Three biased qubits on a triangle with YY coupling, and one mode with anisotropic coupling

With Pauli matrices X, Y, Z and an untruncated oscillator a, in units of a's quantum,
H = 0.5(X₁ + X₂ + X₃) + Z₁ + Z₂ + 2Z₃ + 0.25(Y₁Y₂ + Y₁Y₃ + Y₂Y₃) + a†a + [(0.6(X₁ + X₂ + X₃) + 0.3i(Y₁ + Y₂ + Y₃))a† + h.c.].
Bound the ground energy E from below, by sums of squares and by constraints on the ground state's moments.

Bounds are rounded outwards (lower ones down, upper ones up). Gaps and percentages come from the printed numbers.

H is real and commutes with the relabelling (2 → 1, 1 → 2). A Ritz state with up to 16 quanta gives E ≤ −5.99928540, which is S ≈ 1.67 below the uncoupled level at −4.328. Dropping the square A†A with A = 0.6(X₁ + X₂ + X₃) + 0.3i(Y₁ + Y₂ + Y₃) + a leaves −1.35 + 0.5(X₁ + X₂ + X₃) + 1.36(Z₁ + Z₂) + 2.36Z₃ − 0.72(X₁X₂ + X₁X₃ + X₂X₃) + 0.07(Y₁Y₂ + Y₁Y₃ + Y₂Y₃), so E ≥ −7.2597, a gap of 0.75 S.

Any other squares A†A may be dropped too, if what remains acts on the qubits alone. Letting A combine a, a† and qubit operators of the same symmetry gives −6.0409, closing 97% of that gap. Further terms in A, the best pair first, with the runners-up in brackets:
X₃a and X₃a†: −6.0039, 99.6% closed (in their place, the pair with X₁X₂X₃a would reach about −6.0061 and that with X₁X₂a −6.0105).
iY₃a and iY₃a†: −5.99982, 99.96% closed (in their place, the pair with Z₃a would reach about −5.99982 and that with iX₁X₂Y₃a −6.00086).

Pruned and rounded, such a certificate is H = R + Σ Qᵢⱼvᵢ†vⱼ, with Q positive semidefinite and given by its lower triangle:
v = (X₁ + X₂, i(Y₁ + Y₂), Z₁ + Z₂, X₃, iY₃, Z₃, X₁X₂X₃, a, a†),
Q = [0.367; −0.16, 0.322; −0.022, 0.186, 0.127; 0.382, −0.306, −0.12, 0.478; −0.246, 0.399, 0.22, −0.418, 0.506; −0.015, 0.13, 0.088, −0.084, 0.153, 0.063; 0.012, −0.102, −0.069, 0.066, −0.121, −0.048, 0.04; 0.451, 0.044, 0.143, 0.338, −0.023, 0.1, −0.079, 0.791; 0.149, −0.256, −0.143, 0.262, −0.323, −0.1, 0.079, 0, 0.209].
Expanding reproduces H's terms with oscillators, here up to adjoints and relabelling:
X₁a: 0.451 + 0.149 = 0.6
iY₁a: −0.044 − 0.256 = −0.3
X₃a: 0.338 + 0.262 = 0.6
iY₃a: 0.023 − 0.323 = −0.3
a†a: 0.791 + 0.209 = 1
Z₁a: 0.143 − 0.143 = 0
Z₃a: 0.1 − 0.1 = 0
X₁X₂X₃a: −0.079 + 0.079 = 0
What remains is R = −2.928 + 0.128(X₁ + X₂) + 0.68(Z₁ + Z₂) + 0.194X₃ + 1.164Z₃ − 0.866X₁X₂ + 0.044(X₁Z₂ + Z₁X₂) − 0.394Y₁Y₂ − 0.254Z₁Z₂ − 0.788(X₁X₃ + X₂X₃) + 0.03(X₁Z₃ + X₂Z₃) − 0.548(Y₁Y₃ + Y₂Y₃) + 0.24(Z₁X₃ + Z₂X₃) − 0.176(Z₁Z₃ + Z₂Z₃) − 0.242X₁X₂Z₃ − 0.204(X₁Z₂X₃ + Z₁X₂X₃), whose lowest eigenvalue gives E ≥ −6.12. This short version closes 90% of the first gap.

Allowing every A that is linear in the oscillator is the same as minimizing ⟨H⟩ over moments of degree 2 with all ⟨A†A⟩ ≥ 0, and gives −5.99928621. An eigenstate also has ⟨[H, O]⟩ = 0.
A ground state has ⟨O†[H, O]⟩ ≥ 0 as well, since O cannot lower its energy. One case limits the fourth moment:
O = a²: ⟨1.2(X₁a†²a + X₂a†²a + X₃a†²a) + 0.6i(Y₁a†²a + Y₂a†²a + Y₃a†²a) + 2a†²a²⟩ ≤ 0.

In the table O runs over the products whose commutator fits the degree, and ⟨Oᵢ†[H, Oⱼ]⟩ is a positive matrix. A row keeps the bound from a subset of its constraints if that came out higher.
constraints | moments | lower bound | gap/S | time
degree 2: squares | 127 | −5.99928621 | 4.9e-7 | 20 ms
and [H, O] | 127 | −5.99928557 | 1.0e-7 | 50 ms
and O†[H, O] | 127 | −5.99928557* | 1.0e-7 | 0.2 s
degree 4: squares alone | 311 | −5.99928621 | 4.9e-7 | 0.2 s
and O†[H, O] for O = a² | 311 | −5.99928617 | 4.6e-7 | 0.2 s
and [H, O] | 311 | −5.99928543 | 1.8e-8 | 0.3 s
and O†[H, O] | 311 | −5.99928543* | 1.8e-8 | 7 s
*Proved, but the solver was too inaccurate to tell whether these constraints give more.
Squares of degree 4 alone gain nothing, as their quartic terms cannot cancel. The solver's residuals are bounded with the ground state's ‖aᵏψ‖ ≤ 2.7ᵏ, which follows from taking those powers for O. Maximizing ⟨H⟩ under the last row's constraints gives E ≤ −5.9957 with no trial state.

With ⟨H⟩ held below the Ritz bound, the sixth row encloses these moments of the equal mixture of ground states:
moment | first row's optimum (uncertified) | proved
⟨X₁⟩ | −0.877 | [−0.8770, −0.8769]
⟨Z₁⟩ | −0.432 | [−0.4323, −0.4322]
⟨X₃⟩ | −0.715 | [−0.7148, −0.7147]
⟨Z₃⟩ | −0.667 | [−0.6669, −0.6668]
⟨Y₁Y₂⟩ | −0.031 | [−0.0307, −0.0306]
⟨Y₁Y₃⟩ | −0.027 | [−0.0269, −0.0268]
⟨X₁a⟩ | −1.353 | [−1.3530, −1.3529]
⟨iY₁a⟩ | 0.089 | [0.0886, 0.0887]
⟨X₃a⟩ | −1.136 | [−1.1363, −1.1362]